Whole electrons as constraints: AlP⁻ as its bond stretches, (7e, 7o)

The bond length is set to r = 2.12, 4.2, 5.3 and 6.8 Å. At each point H is the Coulomb Hamiltonian of 7 electrons in the 7 active orbitals of a ²B₁ CASSCF/cc-pVTZ solution, with 11 inner orbitals (7 a₁, 2 b₁, 2 b₂) kept full. The orbitals are instead those of ²A₁ at 2.12 Å. This finite model is defined by its integrals in double precision, and its lower bounds say nothing about the continuum.

The active orbitals are rotated to diagonalize their Löwdin population on one side of the bond, A (Al), assigned to A if that exceeds ½, and made natural within each side. At 6.8 Å, A has orbitals 1, 2, 3 and 4 of these (C2v labels):
1 (a₁): Al 3sσ
2 (b₂): Al 3pπ
3 (a₁): Al 3pσ
4 (b₁): Al 3pπ
5 (a₁): P 3pσ
6 (b₂): P 3pπ
7 (b₁): P 3pπ

E(r) is H's lowest doublet eigenvalue, in millihartree (mEh) from −582.707 hartree, and the stretching energy is E(6.8 Å) − E(2.12 Å). Do the density-matrix lower bounds share out fractions of an electron, and what does it buy to forbid that?

Energy bounds are rounded outwards (lower ones down, upper ones up). The gaps and percentages that follow come from the printed numbers.

⟨H⟩ is linear in the one- and two-electron density matrices (the moments), so its minimum under conditions that every state obeys is a lower bound, here certified in interval arithmetic. The minimizing moments are called the optimum. With annihilators a, occupations n = a†a and their total N, ⟨B†B⟩ ≥ 0 for any linear combination B of monomials aa (D), a†a† (Q) or a†a (G). For aaa (T1) or a†aa (T2), the three-electron terms cancel in ⟨B†B + BB†⟩ ≥ 0. With S_z = S = 1/2, the sum rules are ⟨X(N↑ − 4)⟩ = ⟨X(N↓ − 3)⟩ = ⟨XS₊⟩ = 0 for X = 1 or a†a.

A count K, meaning a sum of occupations with integer coefficients, has integer eigenvalues, so ⟨(K − j)(K − j − 1)⟩ ≥ 0 for every whole j. This cut is linear in the moments. It says that if ⟨K⟩ has the fractional part f, then K's variance is at least f(1 − f), where G only asks for 0.

Full CI gives a numerically exact trial state Ψ, and a stretching energy of 113.058 mEh. Each lower bound below is followed by its gap to the trial energy, as a share of that. N_A counts the active electrons on A, and is listed by its mean and variance (rounded and uncertified). A ! marks a variance that no state could have.
r | E ≤ | N_A in Ψ | E ≥ by DQG | its N_A | E ≥ by DQG+T1+T2 | its N_A
2.12 Å | 0.140 | 3.146, 0.609 | −11.17 (10%) | 3.164, 0.540 | −0.508 (0.57%) | 3.148, 0.599
4.2 Å | 90.983 | 3.599, 0.254 | 76.00 (13%) | 3.560, 0.159 ! | 89.088 (1.7%) | 3.587, 0.213 !
5.3 Å | 107.268 | 3.826, 0.145 | 87.69 (17%) | 3.653, 0.058 ! | 97.16 (8.9%) | 3.656, 0.054 !
6.8 Å | 113.198 | 3.990, 0.010 | 87.2 (23%) | 3.675, 0.003 ! | 94.88 (16%) | 3.648, 0.005 !
So at 6.8 Å, DQG and DQG+T1+T2 share the charge between the sides as no state or mixture of states could.

At 6.8 Å, Ψ has the leading weights |2110111⟩ 0.963, |0112111⟩ 0.023, |2100211⟩ 0.0095, |1102111⟩ 0.0038 (digits are occupations), and the mean occupations 1.95, 1.00, 0.99, 0.05, 1.01, 1.00, 1.00. The DQG optimum has 1.89, 0.87, 0.82, 0.09, 1.04, 1.18, 1.11. A search over coefficients 0 and ±1 now adds, at first one at a time, cuts that are violated by over 0.001 (n with no arrow counts both spins). Each line describes the optimum under the cuts above it, only the first few are shown, and a sum marked ≈ was taken before rounding. From DQG, each line's cut is the best of up to six tried, except an opening one for N_A.

From DQG, where E ≥ 87.2:
K = N_A = n₁ + n₂ + n₃ + n₄ has the mean 1.894 + 0.868 + 0.822 + 0.092 ≈ 3.675 and, from its terms' variances and covariances, the variance 0.198 + 0.117 + 0.151 + 0.173 + 2(−0.019 − 0.021 − 0.166 − 0.108 + 0.009 − 0.014) ≈ 0.003, below 0.675×0.325 = 0.219 (in Ψ, 3.990 and 0.010). Imposing ⟨(K − 3)(K − 4)⟩ ≥ 0 gives E ≥ 109.30, with 85% of the gap closed.
K = n₁↑ + n₂↓ + n₄↑ − n₁↓ − n₄↓ has the mean 0.638 and the variance 0.183, below 0.638×0.362 = 0.231 (in Ψ, 0.665 and 0.225). Imposing ⟨K(K − 1)⟩ ≥ 0 gains next to nothing.

From DQG+T1+T2, where E ≥ 94.88:
K = N_A = n₁ + n₂ + n₃ + n₄ has the mean 3.648 and the variance 0.005, below 0.648×0.352 = 0.228 (in Ψ, 3.990 and 0.010). Imposing ⟨(K − 3)(K − 4)⟩ ≥ 0 gives E ≥ 113.161, with 99.8% of the gap closed.

At 4.2 Å, the orbitals are 1 [Al 3sσ, a₁], 2 [Al 3pπ, b₂], 3 [Al 3pσ, a₁], 4 [Al 3pπ, b₁], 5 [P 3pσ, a₁], 6 [P 3pπ, b₂] and 7 [P 3pπ, b₁], with the first 4 on A. Ψ has the leading weights |2110111⟩ 0.568, |2100211⟩ 0.380, |0112111⟩ 0.015, |2010121⟩ 0.011, and the mean occupations 1.94, 0.99, 0.61, 0.06, 1.39, 1.01, 1.00. The DQG optimum has 1.89, 0.96, 0.60, 0.11, 1.38, 1.05, 1.01.

From DQG, where E ≥ 76.00:
K = N_A = n₁ + n₂ + n₃ + n₄ has the mean 1.892 + 0.959 + 0.599 + 0.110 ≈ 3.560 and, from its terms' variances and covariances, the variance 0.200 + 0.045 + 0.256 + 0.184 + 2(0.006 − 0.048 − 0.181 − 0.048 + 0.002 + 0.007) ≈ 0.159, below 0.560×0.440 = 0.246 (in Ψ, 3.599 and 0.254). Imposing ⟨(K − 3)(K − 4)⟩ ≥ 0 gives E ≥ 80.57, with 31% of the gap closed.
K = n₁↓ + n₄↓ + n₆↓ − n₁↑ − n₄↑ has the mean 0.243 and the variance 0.140, below 0.243×0.757 = 0.184 (in Ψ, 0.197 and 0.161). Imposing ⟨K(K − 1)⟩ ≥ 0 gives E ≥ 80.61, with 31% of the gap closed so far.
K = n₃↓ + n₅ − n₁↓ − n₄↓ has the mean 0.757 and the variance 0.157, below 0.757×0.243 = 0.184 (in Ψ, 0.778 and 0.187). Imposing ⟨K(K − 1)⟩ ≥ 0 gives E ≥ 80.69, with 31% of the gap closed so far.
K = n₁↑ + n₂↓ + n₃↓ + n₅↓ + n₆↓ + n₇↓ − n₁↓ − n₂↑ − n₃↑ − n₅↑ has the mean 0.616 and the variance 0.196, below 0.616×0.384 = 0.237 (in Ψ, 0.645 and 0.259). Imposing ⟨K(K − 1)⟩ ≥ 0 gives E ≥ 80.72, with 32% of the gap closed so far.
K = n₁↓ + n₃↑ + n₄↓ has the mean 1.240 and the variance 0.167, below 0.240×0.760 = 0.182 (in Ψ, 1.224 and 0.174). Imposing ⟨(K − 1)(K − 2)⟩ ≥ 0 gives E ≥ 80.79, with 32% of the gap closed so far.

From DQG+T1+T2, where E ≥ 89.088:
K = N_A = n₁ + n₂ + n₃ + n₄ has the mean 3.587 and the variance 0.213, below 0.587×0.413 = 0.242 (in Ψ, 3.599 and 0.254). Imposing ⟨(K − 3)(K − 4)⟩ ≥ 0 gives E ≥ 89.568, with 25% of the gap closed.

The lower bounds after up to 98 such cuts each (at most 12 a round), with the share of each gap that the cut for N_A alone closes, and that all of them close (– if the search found none violated by over 0.001 at the start, or there was no gap):
r | DQG and cuts | N_A alone | all cuts | DQG+T1+T2 and cuts | N_A alone | all cuts
2.12 Å | −11.12 (10%) | – | 0.4% | −0.508 (0.57%) | – | –
4.2 Å | 81.00 (8.8%) | 31% (E ≥ 80.57) | 33% | 89.568 (1.3%) | 25% (E ≥ 89.568) | 25%
5.3 Å | 101.30 (5.3%) | 68% (E ≥ 100.97) | 70% | 106.647 (0.55%) | 94% (E ≥ 106.647) | 94%
6.8 Å | 109.41 (3.4%) | 85% (E ≥ 109.30) | 85% | 113.161 (0.033%) | 99.8% (E ≥ 113.161) | 99.8%

At 6.8 Å, DQG with cuts (10 s, the whole search included) is tighter than DQG+T1+T2 without (3.0 s). In this orbital space the stretching energy is at least 87.2 − 0.140 = 87.06 mEh by DQG, and at least 113.161 − 0.140 = 113.021 by DQG+T1+T2 and cuts.